Testing six moments of three qubits

X, Y, Z are Pauli matrices. Does any state have these means?
  (a) ⟨X₁X₂⟩ = 0, ⟨X₁Z₂⟩ = 0.6, ⟨Y₁Y₂⟩ = −0.2, ⟨Y₂Y₃⟩ = 0.1, ⟨Z₁X₂⟩ = 0.7, ⟨Z₁Z₂⟩ = −0.1
  (b) ⟨X₁X₂⟩ = 0, ⟨X₁Z₂⟩ = 0.4, ⟨Y₁Y₂⟩ = −0.4, ⟨Y₂Y₃⟩ = 0.4, ⟨Z₁X₂⟩ = −0.8, ⟨Z₁Z₂⟩ = −1
  (c) ⟨X₁X₂⟩ = 0.7, ⟨X₁Z₂⟩ = 0.3, ⟨Y₁Y₂⟩ = 0.5, ⟨Y₂Y₃⟩ = 0.6, ⟨Z₁X₂⟩ = 0.2, ⟨Z₁Z₂⟩ = −1
  (d) ⟨X₁X₂⟩ = −0.3, ⟨X₁Z₂⟩ = −0.1, ⟨Y₁Y₂⟩ = 0, ⟨Y₂Y₃⟩ = 0.7, ⟨Z₁X₂⟩ = −0.7, ⟨Z₁Z₂⟩ = 0.2

(a) For A = x₁ + x₂·iY₁ + x₃·Z₁X₂ + x₄·X₁Z₂ + x₅·Y₂Y₃ with real x, every state has ⟨A†A⟩ = xᵀMx ≥ 0. Here Mᵢⱼ is the real part of ⟨Oᵢ†Oⱼ⟩, for the operators O in A:
  M₁₁ = 1; M₁₂ = 0; M₁₃ = ⟨Z₁X₂⟩; M₁₄ = ⟨X₁Z₂⟩; M₁₅ = ⟨Y₂Y₃⟩
  M₂₂ = 1; M₂₃ = ⟨X₁X₂⟩; M₂₄ = −⟨Z₁Z₂⟩; M₂₅ = 0
  M₃₃ = 1; M₃₄ = ⟨Y₁Y₂⟩; M₃₅ = 0
  M₄₄ = 1; M₄₅ = 0
  M₅₅ = 1
With the given numbers, M = [[1, 0, 0.7, 0.6, 0.1], [0, 1, 0, 0.1, 0], [0.7, 0, 1, −0.2, 0], [0.6, 0.1, −0.2, 1, 0], [0.1, 0, 0, 0, 1]]. No principal 2 × 2 minor is negative. Completing squares,
  10xᵀMx = (1/10)(10x₂ + x₄)² + (1/10)(x₁ + 10x₅)² + (1/10)(7x₁ + 10x₃ − 2x₄)² + (1/125)(25x₁ + 37x₄)² − (363/250)x₄².

The squared forms are independent, so a negative coefficient makes xᵀMx negative for some x, and no state has these means. For example, A = 3 − 2Z₁X₂ − 2X₁Z₂ demands 17 − 12⟨Z₁X₂⟩ − 12⟨X₁Z₂⟩ + 8⟨Y₁Y₂⟩ ≥ 0, but 17 − 12·0.7 − 12·0.6 + 8·(−0.2) = −0.2.

(b) With the given numbers, M = [[1, 0, −0.8, 0.4, 0.4], [0, 1, 0, 1, 0], [−0.8, 0, 1, −0.4, 0], [0.4, 1, −0.4, 1, 0], [0.4, 0, 0, 0, 1]]. Completing squares,
  5xᵀMx = 5(x₂ + x₄)² + (1/5)(2x₁ + 5x₅)² + (1/5)(−4x₁ + 5x₃ − 2x₄)² + (1/25)(5x₁ + 2x₄)² − (24/25)x₄².

No state has these means: A = 1 + 2iY₁ − 2X₁Z₂ demands 9 − 4⟨X₁Z₂⟩ + 8⟨Z₁Z₂⟩ ≥ 0, but 9 − 4·0.4 + 8·(−1) = −0.6.

(c) With the given numbers, M = [[1, 0, 0.2, 0.3, 0.6], [0, 1, 0.7, 1, 0], [0.2, 0.7, 1, 0.5, 0], [0.3, 1, 0.5, 1, 0], [0.6, 0, 0, 0, 1]]. Completing squares,
  10xᵀMx = (2/5)(3x₁ + 5x₅)² + (1/10)(10x₂ + 7x₃ + 10x₄)² + (1/160)(32x₁ + 10x₃ + 15x₄)² + (1/28640)(358x₃ − 235x₄)² − (4775/1432)x₄².

No state has these means: A = 1 + 2iY₁ − Z₁X₂ − 2X₁Z₂ demands 10 − 2⟨Z₁X₂⟩ − 4⟨X₁Z₂⟩ − 4⟨X₁X₂⟩ + 8⟨Z₁Z₂⟩ + 4⟨Y₁Y₂⟩ ≥ 0, but 10 − 2·0.2 − 4·0.3 − 4·0.7 + 8·(−1) + 4·0.5 = −0.4.

(d) With the given numbers, M = [[1, 0, −0.7, −0.1, 0.7], [0, 1, −0.3, −0.2, 0], [−0.7, −0.3, 1, 0, 0], [−0.1, −0.2, 0, 1, 0], [0.7, 0, 0, 0, 1]]. Completing squares,
  10xᵀMx = (1/10)(7x₁ + 10x₅)² + (1/10)(10x₂ − 3x₃ − 2x₄)² + (1/240)(−5x₁ − 3x₃ + 48x₄)² + (1/2320)(−113x₁ + 145x₃)² − (221/435)x₁².

No state has these means: A = 4 + iY₁ + 3Z₁X₂ + X₁Z₂ − 3Y₂Y₃ demands 36 + 24⟨Z₁X₂⟩ + 8⟨X₁Z₂⟩ − 24⟨Y₂Y₃⟩ + 6⟨X₁X₂⟩ − 2⟨Z₁Z₂⟩ + 6⟨Y₁Y₂⟩ ≥ 0, but 36 + 24·(−0.7) + 8·(−0.1) − 24·0.7 + 6·(−0.3) − 2·0.2 = −0.6.